Two protons and three neutrons in the 0f7/2 shell with an attraction in J = 7 pairs alone: bounds on the lowest I = 9/2, T = 1/2 level

Two protons and three neutrons occupy one j = 7/2 orbit, a finite basis of 16 states. In MeV,
H = −n₇,
where n_J counts the pairs of angular momentum J = 0, …, 7 (isospin 1 for even J, 0 for odd). The lowest level thus has as many J = 7 pairs as its quantum numbers permit. Bound E, the lowest of the ten levels with total spin I = 9/2 and isospin T = 1/2.

After allowing for any numerical error, bounds are rounded outwards (lower ones down, upper ones up). Gaps and percentages come from the printed numbers.

⟨H⟩ depends only on the mean n_J ≥ 0, so minimizing it under any conditions that every state obeys bounds E from below. There are 5·4/2 = 10 pairs, so E ≥ 10·(−1) = −10. Written as a sum over pairs, T² fixes Y = n₀ + n₂ + n₄ + n₆ at T(T + 1)/2 + 3·5·3/8 = 6. Likewise I² fixes X = 2 n₁ + 6 n₂ + 12 n₃ + 20 n₄ + 30 n₅ + 42 n₆ + 56 n₇ at I(I + 1) + 5·3·j(j + 1) = 99/4 + 945/4 = 261. These sum rules give −4.00, at n₂ = 83/14, n₄ = 1/14 and n₇ = 4.

The square of the rank-k multipole operator (k = 2, …, 7) can't be negative. Recoupled into pairs, it is G_k = 5 + 2 Σ R_k(J) n_J ≥ 0, with R_k(J) = −8(−1)^J{7/2 7/2 J; 7/2 7/2 k} (a 6j symbol). The isovector one (k ≥ 1) is G′_k = 15 + 2 (Σ_(J even) − 3 Σ_(J odd)) R_k(J) n_J ≥ 0. The SO(5) quasi-spin Casimir gives n₀ = [(5 − v)(17 − v)/4 + t(t + 1) − 3/4]/8 at seniority v and reduced isospin t. State counting allows (v, t) = (3, 3/2), (3, 1/2) and (5, 1/2), with n₀ = 5/4, 7/8 and 0, so n₀ ≤ 5/4.

Of these 14 inequalities the minimum violates two. Each step imposes the violated one that raises the bound most. Bounds come from the unrounded minima.
1. G′₁ = 15 − (126 n₀ − 354 n₁ + 102 n₂ − 234 n₃ + 46 n₄ − 18 n₅ − 42 n₆ + 294 n₇)/63 is −13.3 there. Imposing G′₁ ≥ 0 gives E ≥ −3.03, at n₀ ≈ 1.53, n₁ ≈ 0.971, n₄ ≈ 4.47 and n₇ ≈ 3.03. In its place, G₇ (which was −0.54) would give −3.89.
2. G₅ = 5 − (6006 n₀ + 286 n₁ − 3146 n₂ + 78 n₃ + 2678 n₄ − 2178 n₅ + 742 n₆ − 98 n₇)/3003 is −2.04 there. Imposing G₅ ≥ 0 gains nothing, but moves the minimum to n₀ ≈ 1.00, n₁ ≈ 0.971, n₂ ≈ 0.751, n₄ ≈ 4.25 and n₇ ≈ 3.03.
Now all 14 hold. The linear program's multipliers give a certificate, in which no term after the first is negative in this sector. Using Σ n_J = 10,
H = −2617/864 + (5/27) n₃ + (14/27) n₅ + (7/96) G′₁ + (59/108) (Y − 6) − (1/216) (X − 261) ≥ −2617/864.
Leaving out one group at a time, the linear program falls to −3.89 without the G′_k, and can spare seniority, the even-rank G_k or the odd-rank G_k.

Trial states in this sector bound E from above. One of greatest G₂, with n_J ≈ 0.64, 0.61, 2.51, 0.74, 1.27, 0.16, 1.57, 2.49, gives E ≤ −2.48. The best I = 9/2, T = 1/2 vector in 86 determinants (40 ms), with n_J ≈ 0.65, 0.58, 2.47, 0.77, 1.34, 0.15, 1.54, 2.50, gives E ≤ −2.49. The best vector's excess of 0.54 MeV over −3.03 comes from the certificate's terms (multiplier times value in the unrounded state), led by (7/96)·4.29 for G′₁ (58%), (5/27)·0.774 for n₃ (27%) and (14/27)·0.148 for n₅ (14%). The other 1% is rounding.

For O of the form a†a†a† (T1) or a†a†a (T2), the three-body terms of O†O + OO† ≥ 0 cancel, which leaves 37 matrix conditions on the n_J, of size ≤ 8. Another minimum of the linear program violates ten, above all T2 at rank 7/2 and isospin 1/2. That one implies −41 n₀ − 62 n₁ + 101 n₂ + 11 n₃ − 17 n₄ + 119 n₅ + 21 n₆ − 9 n₇ ≥ 0, where step 2 has −125, and this cut alone gains nothing. With all 37, a minimum (uncertified) has n_J ≈ 0.72, 0.78, 3.37, 0.48, 0.00, 0.00, 1.91, 2.74.
conditions | E ≥ | gap | time
sum rules | −4.00 | 184% | <1 ms
linear program | −3.03 | 66% | 2 ms
+ T1 | −3.03 | 66% | 20 ms
+ T2 | −2.74 | 30% | 40 ms
Gaps to the upper bound are shares of the 0.82 MeV of binding below −1.67, the mean energy of all T = 1/2 states. So −2.74 ≤ E ≤ −2.49 MeV, with the lower bound from the T2 row, whose own certificate isn't printed.

For 5 nucleons and I = 9/2, each isospin has its own value of Y, and so its own two lower bounds and upper bound:
T | levels | linear program | + T1, T2 | E ≤
1/2 | 10 | −3.03 | −2.74 | −2.49
3/2 | 6 | −2.21 | −1.91 | −1.49
5/2 | 1 | 0.00 | 0.00 | 0.01
This proves that T = 1/2 lies lowest, by at least 0.58 MeV.